A lower bound from overlapping impurity models for benzocyclooctatetraene in the Hubbard model

The molecule is C₁₂H₁₀, with the SMILES C1=CC=Cc2ccccc2C=C1. Its 12 carbons, numbered in that order, have one π orbital each, and the 13 bonds are 1–2–…–12, 1–12 and 5–10. The Hamiltonian is H = −t Σ hᵢⱼ + U Σ nᵢ↑nᵢ↓, where hᵢⱼ = Σσ (c†ᵢσ cⱼσ + h.c.) hops along a bond. Here t = 1 and U = 2, so energies are in units of t.

We bound E₀, the lowest energy of this finite lattice model with 12 π electrons, by writing H as small impurity models plus free electrons.

Bounds are rounded outwards (lower ones down, upper ones up). Gaps and their percentages come from the printed numbers.

The Hückel levels are ±2.283, ±1.752, ±1.514, ±1.251, ±0.916 and ±0.144, so 12 free electrons close a shell below a gap of 0.288. The best determinant found, which breaks spin symmetry with |n↑ − n↓| up to 0.48, gives −9.909 and a Lanczos vector of spin 0 over 853,776 determinants gives E₀ ≤ −10.657. The difference, 0.748, serves as the correlation energy.

Let P be the spin-summed density matrix of free electrons at a temperature τ. For τ = 0.5, the best of seven tried for single atoms, the chemical potential is 0.00 and the occupations, each rounded from its full value, are 1.98, 1.94, 1.91, 1.85, 1.72, 1.14, 0.86, 0.28, 0.15, 0.09, 0.06 and 0.02. In P, atom i is tied to just one other orbital, its bath fᵢ ∝ Σ Pᵢⱼcⱼ over j ≠ i. Since 2n↑n↓ = (n − 1)² + (n − 1), we take from H, for each atom, the two-orbital piece (nᵢ − 1)² − vΣσ(c†ᵢσfᵢσ + h.c.), with fᵢ normalized. What remains has no interaction, and the lowest energies of all the parts add up to a lower bound, although the fᵢ overlap. A piece's lowest energy is 0.5 − √(0.25 + 4v²). Below, fᵢ is row i of 100P, rounded and without its smallest entries, for the first of the equivalent atoms; v is tuned; and the slack is the piece's mean in the symmetry-averaged trial state less its bound.

atoms | fᵢ ∝ | v | energy ≥ | slack
1, 2 | 56c₂ + 55c₁₂ − 8c₄ − 6c₁₀ + 3c₆ | 0.41 | −0.4605 | 0.100
3, 12 | 57c₄ + 55c₂ − 9c₆ − 8c₁₂ − 5c₁₀ + 3c₈ | 0.44 | −0.5122 | 0.088
4, 11 | 57c₃ + 49c₅ − 8c₁ − 6c₇ − 5c₉ − 5c₁₁ | 0.35 | −0.3603 | 0.105
5, 10 | 52c₆ + 49c₄ + 45c₁₀ − 15c₈ − 6c₂ − 5c₁₂ | 0.45 | −0.5296 | 0.091
6, 9 | 58c₇ + 52c₅ − 16c₉ − 9c₃ − 5c₁₁ + 3c₁ | 0.54 | −0.6902 | 0.059
7, 8 | 58c₆ + 56c₈ − 15c₁₀ − 6c₄ + 3c₁₂ | 0.48 | −0.5825 | 0.063

The 12 pieces add up to at least −6.2706. H's one-body matrix less theirs has eigenvalues e = ±1.2181, ±0.7176, ±0.5744, ±0.3233, ±0.0362 and ±0.0031, and the remainder is Σ e(n − 1) over those orbitals. With 12 electrons Σ e(n − 1) is at least −5.746, so E₀ ≥ −5.746 − 6.2706 = −12.0166. The 12 pieces' slacks add up to 1.012, which is 74% of the 1.3596 between this and the upper bound. The pieces take so much hopping that the gap at the Fermi level shrinks from 0.288 to 0.0062 in the remainder.

With P unrounded, τ sets how far the baths reach. A piece can also be a bond with its baths (orthogonalized to it and each other), any one-body terms and tuned shares of U. Each bound is found and verified in about 0.1 s for atoms and 1.1 s for bonds, and gaps are shares of the correlation energy.

τ | neighbours' share of Σ Pᵢⱼ², i ≠ j | E₀ ≥ from 12 atoms | gap | E₀ ≥ from 13 bonds | gap
0.1 | 90% | −12.854 | 294% | −11.160 | 67%
0.2 | 92% | −12.343 | 225% | −11.261 | 81%
0.3 | 94% | −12.130 | 197% | −11.274 | 82%
0.5 | 96% | −11.992 | 178% | −11.242 | 78%
0.7 | 98% | −12.019 | 182% | −11.228 | 76%
1 | 99% | −12.140 | 198% | −11.248 | 79%
2 | 99.9% | −12.327 | 223% | −11.298 | 86%

At τ = 0.1, the 16 connected triples with their baths (up to six orbitals, 37 s) give E₀ ≥ −10.802, a gap of 19%. Without baths, the bounds and gaps are −15.722 (677%) for atoms, −14.192 (473%) for bonds, −12.501 (247%) for triples and −11.439 (105%) for connected sets of four. At best, −10.802 ≤ E₀ ≤ −10.657. At other U, the best of those temperatures give:

U | best determinant | E₀ ≤ | τ | E₀ ≥ from atoms | gap | τ | E₀ ≥ from bonds | gap
0.5 | −14.221 | −14.279 | 0.2 | −14.610 | 571% | 0.1 | −14.402 | 212%
1 | −12.721 | −12.955 | 0.3 | −13.670 | 306% | 0.1 | −13.180 | 96%
4 | −6.035 | −7.364 | 1 | −9.235 | 141% | 1 | −7.995 | 47%
8 | −3.188 | −4.203 | 2 | −5.892 | 166% | 2 | −4.689 | 48%